Lower bounds from smaller clusters, for charges (+6, −1, −3, −2) of masses (10, 5, 5, 1) in a plane

Four point charges move in a continuous plane, with H = Σ pᵢ²/2mᵢ + Σᵢ<ⱼ qᵢqⱼ/rᵢⱼ and ħ = 1. Particles 1 to 4 have charges +6, −1, −3, −2 and masses 10, 5, 5, 1. E is the bottom of the spectrum, at zero total momentum. Labels such as 12 name groups of particles. Bound E by splitting H.

Bounds are rounded outwards (lower ones down, upper ones up). Gaps, and percentages of them, come from the printed numbers.

If H is split into pieces, E is at least the sum of their ground energies. An attraction −g/r with kinetic energy νk²/2, where the momentum k is conjugate to the separation, has the ground energy −2g²/ν. An isolated pair has ν = 1/mᵢ + 1/mⱼ:
attracting pairs | g | ν | energy alone
12 | 6 | 0.3 | −240
13 | 18 | 0.3 | −2160
14 | 12 | 1.1 | −261.8

Drop the repulsions (23, 24, 34) and divide each particle's kinetic energy equally among its attractions. Rounded down, the pairs get ν₁₂ = ν₁₃ = 7/30; ν₁₄ = 31/30, so E ≥ −2[36/(7/30) + 324/(7/30) + 144/(31/30)] ≥ −3364.5. Better, particle 1 gives all to 13. Then ν₁₂ = 0.2; ν₁₃ = 0.3; ν₁₄ = 1, and E ≥ −2[36/0.2 + 324/0.3 + 144/1] = −2808.0.

At zero total momentum p₁ can be eliminated, and any combination Σcₙpₙ with cⱼ − cᵢ = 1 (and c₁ = 0) is conjugate to the separation of i and j. A semidefinite program picks
k₁₂ = p₂ + 0.04p₃ + 0.135p₄, ν₁₂ = 0.272
k₁₃ = 0.296p₂ + p₃ + 0.293p₄, ν₁₃ = 0.299
k₁₄ = 0.035p₂ + 0.01p₃ + p₄, ν₁₄ = 1.068
To three decimals, Σνk² is 0.3p₂² + 0.3p₃² + 1.099p₄² + 0.2p₂·p₃ + 0.2p₂·p₄ + 0.2p₃·p₄, and twice the kinetic energy is 0.3p₂² + 0.3p₃² + 1.1p₄² + 0.2p₂·p₃ + 0.2p₂·p₄ + 0.2p₃·p₄. Unrounded, the latter minus the former is positive semidefinite. So E ≥ −2[36/0.272 + 324/0.299 + 144/1.068] ≥ −2701.6.

A triple can also keep part of a repulsion. Each takes a positive part of the kinetic form, which fixes its three ν (rounded here, with their shares of the isolated values; the rest of each is spent in triples that lack that pair). Its energy is at least inf (hφ)/φ for its Hamiltonian h and any φ > 0 (Barta). Here log φ is a polynomial of 255 terms in compactified distances, and Bernstein expansions verify the infimum. With optimized shares:
123: potential −4.5/r₁₂ − 13.32/r₁₃ + 3/r₂₃, with ν₁₂ = 0.1902 (63%), ν₁₃ = 0.2220 (74%), ν₂₃ = 0.2490 (62%). Its pair 13 alone would have −1598, and the triple is above −1640.72.
124: potential −1.5/r₁₂ − 3.84/r₁₄ + 2/r₂₄, with ν₁₂ = 0.1059 (35%), ν₁₄ = 0.5484 (50%), ν₂₄ = 0.5320 (44%). Its pair 14 alone would have −53.78, and the triple is above −61.02.
134: potential −4.68/r₁₃ − 8.16/r₁₄ + 6/r₃₄, with ν₁₃ = 0.07796 (26%), ν₁₄ = 0.53574 (49%), ν₃₄ = 0.53505 (45%). Its pair 13 alone would have −561.9, and the triple is above −586.74.
So E ≥ −1640.72 − 61.02 − 586.74 ≥ −2288.5.

From above, 200 correlated Gaussians give E ≤ −2274.7, in ball arithmetic. Relative to that energy:
pieces | E ≥ | gap | seconds
pairs, equal shares | −3364.5 | 48% | –
pairs, tuned shares | −2808.0 | 23% | –
pairs, mixed momenta | −2701.6 | 19% | 0.03
triples | −2288.5 | 0.61% | 86
Thus −2288.5 ≤ E ≤ −2274.7, from the row for triples. Triples close 97% of the gap that pairs leave.

The rest is uncertified. The triples' own trial energies add up to −2276.6, so up to about 86% of their gap comes from bounding them, and the rest from the splitting. With the repulsions dropped, the best triples would give about −2690. In the Gaussian state the repulsion is 130 (23), 29.0 (24) and 111 (34), or 63% of the pairs' gap of 426.9. Each triple's mean in that state exceeds its bound. The last column is the loss, relative to |E|, of the best splitting without that triple and its copies.
triple | mean | excess, over all copies | loss without it
123 | −1633.10 | 7.62 | 8.1%
124 | −59.35 | 1.67 | 1.4%
134 | −582.26 | 4.48 | 7.8%

The relaxations' optimal ⟨1/r⟩, beside the Gaussian state's:
pairs | coupling | pairs' optimum | triples' optimum | Gaussians
12 | −6 | 88.2 | 48 | 48.0
13 | −18 | 241 | 240 | 239
14 | −12 | 44.9 | 20 | 19.2
23 | +3 | dropped | 43 | 43.4
24 | +2 | dropped | 14 | 14.5
34 | +6 | dropped | 19 | 18.5